Casimir bounds for Cr₈V₄ as a 12-site fragment of the face-centred cubic lattice

Sites 1, 2, 6…11 are Cr³⁺ (s = 3/2); sites 3, 4, 5, 12 are V⁴⁺ (s = 1/2). H = Σ J Sᵢ·Sⱼ over 23 bonds (model values, cm⁻¹):
J = 60 on 4–12
J = 20 on 4–6, 4–7, 4–10, 4–11, 6–12, 7–12, 10–12, 11–12
J = 12 on 1–6, 2–7, 6–10, 7–11, 8–10, 9–11
J = 10 on 1–3, 2–5, 3–6, 3–8, 3–10, 5–7, 5–9, 5–11
Bound E₀, the lowest of its 1,048,576 energies, by splitting H into solvable pieces.

Bounds are rounded outwards (lower ones down, upper ones up). Gaps, the slack and its shares come from the printed numbers.

If H is a sum of pieces, E₀ is at least the sum of their lowest eigenvalues. S(A) sums the spins on the sites A, so S(A)² = Σ s(s+1) + 2Σ Sᵢ·Sⱼ. Two such spins of sizes a and b, coupled to c (written a ⊗ b → c), have S(A)·S(B) = [c(c+1) − a(a+1) − b(b+1)]/2. Images are under the 16 symmetries generated by (2 9)(7 11), (1 2)(3 5)(6 7)(8 9)(10 11) and (4 12).

Minimizing each bond, E₀ ≥ −8×10×(1/2)×(3/2 + 1) − 6×12×(3/2)×(3/2 + 1) − 8×20×(1/2)×(3/2 + 1) − 60×(1/2)×(1/2 + 1) = −615. That would need S₆·S(1,3,4,10,12) = −2×3.75 − 3×1.25 = −11.25, below its minimum −8.25.

A star is a site with some of its neighbours. A linear program shares the couplings among stars:
  20 S₄·S(6,7,10,11,12) ≥ −20×(1/2)×(13/2 + 1) = −75; likewise S₁₂·S(4,6,7,10,11)
  4 S₃·S(1,6,8,10) ≥ −4×(1/2)×(6 + 1) = −14; likewise S₅·S(2,7,9,11)
  6 S₆·S(1,3,10) ≥ −6×(3/2)×(7/2 + 1) = −40.5; likewise S₇·S(2,5,11), S₁₀·S(3,6,8) and S₁₁·S(5,7,9)
  6 S₁·S(3,6) ≥ −6×(3/2)×(2 + 1) = −27; likewise S₂·S(5,7), S₈·S(3,10) and S₉·S(5,11)
  20 S₄·S₁₂ ≥ −20×(1/2)×(1/2 + 1) = −15
Pairs in several pieces get their full J: 6 + 4 = 10 on 1–3, 3–6; 2×6 = 12 on 1–6, 6–10; 3×20 = 60 on 4–12 (and pairs equivalent by symmetry). So E₀ ≥ −2×75 − 2×14 − 4×40.5 − 4×27 − 15 = −463. No weights do better: ⟨Sᵢ·Sⱼ⟩ = −1 on 1–3, 2–5, 3–8, 5–9; −3.5 on 1–6, 2–7, 8–10, 9–11; −0.75 on 3–6, 3–10, 4–6, 4–7, 4–10, 4–11, 4–12, 5–7, 5–11, 6–12, 7–12, 10–12, 11–12; −2.5 on 6–10, 7–11 obeys all such inequalities at this energy. But it makes S(4,6,10,12)² = 9 + 2×(−5×0.75 − 2.5) = −3.5, below its minimum 0.

Adding triangles and tetrahedra:
  6 S(4,6,10,12)² ≥ 0; likewise S(4,7,11,12)²
  5 S(1,3,6)² ≥ 5×(1/2)×(3/2) = 3.75; likewise S(2,5,7)², S(3,8,10)² and S(5,9,11)²
  4 S(4,6,12)² ≥ 4×(1/2)×(3/2) = 3; likewise S(4,7,12)², S(4,10,12)² and S(4,11,12)²
  2 S₁·S₆ ≥ −2×(3/2)×(3/2 + 1) = −7.5; likewise S₂·S₇, S₈·S₁₀ and S₉·S₁₁
  4 S₄·S₁₂ ≥ −4×(1/2)×(1/2 + 1) = −3
Pairs in several pieces get their full J: 10 + 2 = 12 on 1–6; 12 + 8 = 20 on 4–6; 2×12 + 4×8 + 4 = 60 on 4–12 (and pairs equivalent by symmetry). Subtract the squares' s(s+1) terms, 76×0.75 + 80×3.75 = 357. So E₀ ≥ 4×3.75 + 4×3 − 4×7.5 − 3 − 357 = −363. Bicliques such as S(4,12)·S(6,7,10,11) gain nothing.

S(A)², S(B)² and S(A)·S(B) commute, so mixed pieces are solvable too, bonded or not:
  S(1,3,10)·S(4,6,12) + 0.2 S(1,3,10)² + S(4,6,12)² is least at 7/2 ⊗ 3/2 → 2: (−6.75) + 0.2×15.75 + 3.75 = 0.15 [4 images]
  10.2 S(4,12)·S(6,7,10,11) + 18.9 S(4,12)² + 0.8 S(6,7,10,11)² is least at 1 ⊗ 6 → 5: 10.2×(−7) + 18.9×2 + 0.8×42 = 0
  2.4 S₆·S(1,3,4,10,12) + 0.5 S(1,3,4,10,12)² is least at 3/2 ⊗ 7/2 → 2: 2.4×(−6.75) + 0.5×15.75 = −8.325 [4 images]
  −2 S(1,3)·S(4,10,12) + 0.7 S(1,3)² + 0.8 S(4,10,12)² is least at 1 ⊗ 1/2 → 3/2: −2×0.5 + 0.7×2 + 0.8×0.75 = 1 [4 images]
  1.2 S₆·S(1,4,10,12) + 0.3 S(1,4,10,12)² is least at 3/2 ⊗ 3 → 3/2: 1.2×(−6) + 0.3×12 = −3.6 [4 images]
  −0.4 S(6,10)·S(4,7,11) + 0.1 S(6,10)² + 0.2 S(4,7,11)² is least at 3 ⊗ 5/2 → 11/2: −0.4×7.5 + 0.1×12 + 0.2×8.75 = −0.05 [4 images]
  3.6 S(1,3,6)² ≥ 3.6×(1/2)×(3/2) = 2.7; likewise S(2,5,7)², S(3,8,10)² and S(5,9,11)²
  −0.6 S₁·S₄ ≥ −0.6×(3/2)×(1/2) = −0.45; likewise S₁·S₁₂, S₂·S₄, S₂·S₁₂, S₄·S₈, S₄·S₉, S₈·S₁₂ and S₉·S₁₂
  0.2 S₁·S₆ ≥ −0.2×(3/2)×(3/2 + 1) = −0.75; likewise S₂·S₇, S₈·S₁₀ and S₉·S₁₁
  1.4 S₄·S₁₂ ≥ −1.4×(1/2)×(1/2 + 1) = −1.05
Pairs in several pieces get their full J: 7.2 + 1.4 + 1 + 0.4 = 10 on 1–3; 2×1 + 0.6 − 0.6 − 2 = 0 on 1–4; 7.2 + 2.4 + 1.2 + 1 + 0.2 = 12 on 1–6; 1 + 0.6 + 0.4 − 2 = 0 on 1–10; 4×1 − 2×2 = 0 on 3–4; 7.2 + 2.4 + 2×1 + 0.4 − 2 = 10 on 3–6; 10.2 + 2.4 + 2 + 1.6 + 1.2 + 2×1 + 0.6 + 0.4 − 0.4 = 20 on 4–6; 37.8 + 4×2 + 4×1.6 + 1.4 + 4×1 + 4×0.6 = 60 on 4–12; 1.6 − 4×0.4 = 0 on 6–7; 2×2.4 + 1.6 + 2×1.2 + 2×1 + 2×0.4 + 2×0.2 = 12 on 6–10 (and pairs equivalent by symmetry). Subtract the squares' s(s+1) terms, 52.4×3.75 + 79.4×0.75 = 256.05. So E₀ ≥ 4×0.15 − 4×8.325 + 4×1 − 4×3.6 − 4×0.05 + 4×2.7 − 8×0.45 − 4×0.75 − 1.05 − 256.05 = −296.2.

Any state's mean energy bounds E₀ from above. A collinear state with 4, 6, 7, 8, 9 down frustrates 1–3, 2–5, 3–10, 4–6, 4–7, 5–11, 10–12, 11–12 and gives −6×27 − 5×15 − 4×7.5 + 4×7.5 + 4×15 = −177. In a coupled state Sᵢ acts as gᵢS(A) (projection theorem), with g = 1 at first. Joining A to B adds the energy K times the product S(A)·S(B), where K = Σ J gᵢgⱼ over the bonds between them:
  Align S(1,10) to 3: g = 1/2.
  Align S(2,11) to 3: g = 1/2.
  Align S(6,8) to 3: g = 1/2.
  Align S(7,9) to 3: g = 1/2.
  S(1,10) with S(6,8), 3 ⊗ 3 → 1: product (2 − 12 − 12)/2 = −11, K = 3×12×(1/2)×(1/2) = 9, energy −99; g scales by 1/2 and 1/2.
  S(1,6,8,10) with S₃, 1 ⊗ 1/2 → 1/2: product (0.75 − 2 − 0.75)/2 = −1, K = 4×10×(1/4) = 10, energy −10; g scales by (2 − 1)/0.75 = 4/3 and −1/3.
  S(1,3,6,8,10) with S₅, 1/2 ⊗ 1/2 → 1: product (2 − 0.75 − 0.75)/2 = 0.25, K = 0, energy 0; g scales by 1/2 and 1/2.
  S₄ with S₁₂, 1/2 ⊗ 1/2 → 0: product (0 − 0.75 − 0.75)/2 = −0.75, K = 60, energy −45.
  S(1,3,5,6,8,10) with S(2,11), 1 ⊗ 3 → 3: product (12 − 2 − 12)/2 = −1, K = 2×10×(1/2)×(1/2) = 5, energy −5; g scales by (2 − 1)/12 = 1/12 and 11/12.
  S(1,2,3,5,6,8,10,11) with S(7,9), 3 ⊗ 3 → 0: product (0 − 12 − 12)/2 = −12, K = 3×12×(11/24)×(1/2) + 2×10×(1/24)×(1/2) = 26/3, energy −104.
So E₀ ≤ −99 − 10 − 45 − 5 − 104 = −263, with S = 0.

method | certified E₀ | relative gap to −273.91
23 bonds | ≥ −615.00 | 125%
+ 182 stars | ≥ −463.00 | 69%
+ 16 triangles and tetrahedra | ≥ −363.00 | 33%
+ 25 bicliques | ≥ −363.00 | 33%
38 pieces as above | ≥ −296.20 | 8.1%
best mixed pieces found on pairs, ≤ 6 connected sites, stars or bicliques (0.2 s) | ≥ −292.63 | 6.8%
SDP, ⟨O†O⟩ ≥ 0 for O linear in the spins (16 moments, <0.1 s) | ≥ −337.51 | 23%
SDP, O quadratic (284 moments, 0.2 s) | ≥ −277.26 | 1.2%
collinear | ≤ −177.00 | 35%
coupled | ≤ −263.00 | 4.0%
matrix-product state (6 multiplets kept, S = 0, 2 s) | ≤ −273.91 | 0

Uncertified ⟨Sᵢ·Sⱼ⟩, averaged over images, in the matrix-product state (coupled state in brackets): −0.53 (−0.25) on 1–3, −3.01 (−2.75) on 1–6, 0.03 (−0.25) on 3–6, 0.00 (0.00) on 4–6, −0.75 (−0.75) on 4–12, −2.68 (−2.75) on 6–10. The last split's slack, −273.91 + 296.2 = 22.29, divides among its pieces by how far their means in that state (from unrounded correlations) exceed their minima:
piece | mean | minimum | share with images
3.6 S(1,3,6)² | 4.41 | 2.7 | 31%
−0.6 S₁·S₄ | 0.00 | −0.45 | 16%
10.2 S(4,12)·S(6,7,10,11) + 18.9 S(4,12)² + 0.8 S(6,7,10,11)² | 3.4 | 0 | 15%
−0.4 S(6,10)·S(4,7,11) + 0.1 S(6,10)² + 0.2 S(4,7,11)² | 0.79 | −0.05 | 15%
−2 S(1,3)·S(4,10,12) + 0.7 S(1,3)² + 0.8 S(4,10,12)² | 1.58 | 1 | 10%
2.4 S₆·S(1,3,4,10,12) + 0.5 S(1,3,4,10,12)² | −8.08 | −8.325 | 4%
1.2 S₆·S(1,4,10,12) + 0.3 S(1,4,10,12)² | −3.45 | −3.6 | 3%
0.2 S₁·S₆ | −0.60 | −0.75 | 3%
S(1,3,10)·S(4,6,12) + 0.2 S(1,3,10)² + S(4,6,12)² | 0.29 | 0.15 | 3%
1.4 S₄·S₁₂ | −1.05 | −1.05 | 0%